A polyomino of 13 squares in the magnetic field B = 1.5

· ■ ■ ■ ·
· · ■ ■ ·
· · ■ ■ ·
■ ■ ■ ■ ■
■ · · · ·

These unit squares have the origin at the picture's lower left corner. Bound the lowest eigenvalue λ₁ of the continuum (−i∇ − A)², with curl A = B and hard walls.

Bounds, including that on |A|, are rounded outwards (lower ones down, upper ones up). Percentages come from the printed bounds.

The flux is 1.5×13/2π = 3.10 quanta. Take A = B(−0.5y + 1.1, 0.5x − 1.2).

hull corner | A/B | squared
(4, 5) | (−1.4, 0.8) | 2.6
(1, 5) | (−1.4, −0.7) | 2.45
(0, 2) | (0.1, −1.2) | 1.45
(0, 0) | (1.1, −1.2) | 2.65
(1, 0) | (1.1, −0.7) | 1.7
(5, 1) | (0.6, 1.3) | 2.05
(5, 2) | (0.1, 1.3) | 1.7

So |A| ≤ 1.63B, and by the triangle inequality no √λₙ moves faster than 1.63 per unit of B. If the bound so carried for level n exceeds Ritz value n − 1, Lehmann–Goerisch restores tight lower bounds below n. Each step thus spends at least one level. At B = 0, where Lehmann–Goerisch starts the chain from Liu's bound on a higher level, 2.9775 ≤ λ₁ ≤ 2.9777. Each row carries one bound to the next field, checks it against the Ritz value below it, and encloses λ₁ there.

at the old B | new B | carried bound | Ritz | λ₁
λ₃₂ ≥ 41.70 | 0.01 | (√41.70 − 0.0163)² ≥ 41.48 | λ₃₁ ≤ 40.64 | 2.977 to 2.978
λ₃₀ ≥ 40.11 | 0.02 | (√40.11 − 0.0163)² ≥ 39.90 | λ₂₉ ≤ 39.46 | 2.977 to 2.978
λ₂₉ ≥ 38.79 | 0.03 | (√38.79 − 0.0163)² ≥ 38.58 | λ₂₈ ≤ 37.68 | 2.977 to 2.978
λ₂₈ ≥ 37.33 | 0.04 | (√37.33 − 0.0163)² ≥ 37.13 | λ₂₇ ≤ 36.58 | 2.977 to 2.978
λ₂₇ ≥ 36.17 | 0.12 | (√36.17 − 0.1304)² ≥ 34.61 | λ₂₆ ≤ 34.11 | 2.979 to 2.980
λ₂₆ ≥ 33.79 | 0.13 | (√33.79 − 0.0163)² ≥ 33.60 | λ₂₅ ≤ 33.07 | 2.979 to 2.980
λ₂₄ ≥ 32.09 | 0.15 | (√32.09 − 0.0326)² ≥ 31.72 | λ₂₃ ≤ 31.15 | 2.979 to 2.981
λ₂₂ ≥ 30.49 | 0.2 | (√30.49 − 0.0815)² ≥ 29.59 | λ₂₁ ≤ 29.40 | 2.981 to 2.982
λ₂₁ ≥ 29.15 | 0.31 | (√29.15 − 0.1793)² ≥ 27.24 | λ₂₀ ≤ 26.98 | 2.987 to 2.988
λ₂₀ ≥ 26.84 | 0.38 | (√26.84 − 0.1141)² ≥ 25.67 | λ₁₉ ≤ 25.51 | 2.992 to 2.993
λ₁₉ ≥ 25.25 | 0.4 | (√25.25 − 0.0326)² ≥ 24.92 | λ₁₈ ≤ 24.62 | 2.994 to 2.995
λ₁₈ ≥ 24.49 | 0.45 | (√24.49 − 0.0815)² ≥ 23.68 | λ₁₇ ≤ 23.45 | 2.998 to 3.000
λ₁₇ ≥ 23.34 | 0.46 | (√23.34 − 0.0163)² ≥ 23.18 | λ₁₆ ≤ 22.86 | 2.999 to 3.001
λ₁₆ ≥ 22.73 | 0.52 | (√22.73 − 0.0978)² ≥ 21.80 | λ₁₅ ≤ 21.61 | 3.006 to 3.007
λ₁₅ ≥ 21.44 | 0.61 | (√21.44 − 0.1467)² ≥ 20.10 | λ₁₄ ≤ 19.99 | 3.016 to 3.018
λ₁₄ ≥ 19.96 | 0.73 | (√19.96 − 0.1956)² ≥ 18.25 | λ₁₃ ≤ 18.11 | 3.033 to 3.035
λ₁₃ ≥ 18.06 | 0.78 | (√18.06 − 0.0815)² ≥ 17.37 | λ₁₂ ≤ 17.23 | 3.041 to 3.043
λ₁₂ ≥ 17.18 | 0.83 | (√17.18 − 0.0815)² ≥ 16.51 | λ₁₁ ≤ 16.32 | 3.050 to 3.051
λ₁₁ ≥ 16.29 | 0.94 | (√16.29 − 0.1793)² ≥ 14.87 | λ₁₀ ≤ 14.80 | 3.070 to 3.072
λ₁₀ ≥ 14.75 | 1 | (√14.75 − 0.0978)² ≥ 14.00 | λ₉ ≤ 13.94 | 3.083 to 3.084
λ₉ ≥ 13.84 | 1.08 | (√13.84 − 0.1304)² ≥ 12.88 | λ₈ ≤ 12.79 | 3.100 to 3.101
λ₈ ≥ 12.71 | 1.19 | (√12.71 − 0.1793)² ≥ 11.46 | λ₇ ≤ 11.35 | 3.126 to 3.127
λ₇ ≥ 11.32 | 1.25 | (√11.32 − 0.0978)² ≥ 10.67 | λ₆ ≤ 10.55 | 3.142 to 3.143
λ₆ ≥ 10.45 | 1.3 | (√10.45 − 0.0815)² ≥ 9.929 | λ₅ ≤ 9.776 | 3.155 to 3.156
λ₅ ≥ 9.693 | 1.33 | (√9.693 − 0.0489)² ≥ 9.390 | λ₄ ≤ 9.185 | 3.163 to 3.164
λ₄ ≥ 9.121 | 1.5 | (√9.121 − 0.2771)² ≥ 7.524 | λ₃ ≤ 7.109 | 3.21346 to 3.21370

After 26 steps with 1756 quintic functions (19 s), 3.21346 ≤ λ₁ ≤ 3.21370, a width of 0.10% of the magnetic shift, which is about 3.21370 − 2.9775 = 0.2362. Also 4.659 ≤ λ₂ ≤ 4.660 and 7.100 ≤ λ₃ ≤ 7.109. The Landau bound λ₁ ≥ B reaches 47% of λ₁, and the diamagnetic bound, which is the field-free 2.9775, reaches 93%. Uncertified, the field-free state has the position covariance C ≈ [0.143, −0.010; −0.010, 0.586], so its shift B² det C/tr C ≈ 0.258 in the best linear gauge is 1.09 times the true one.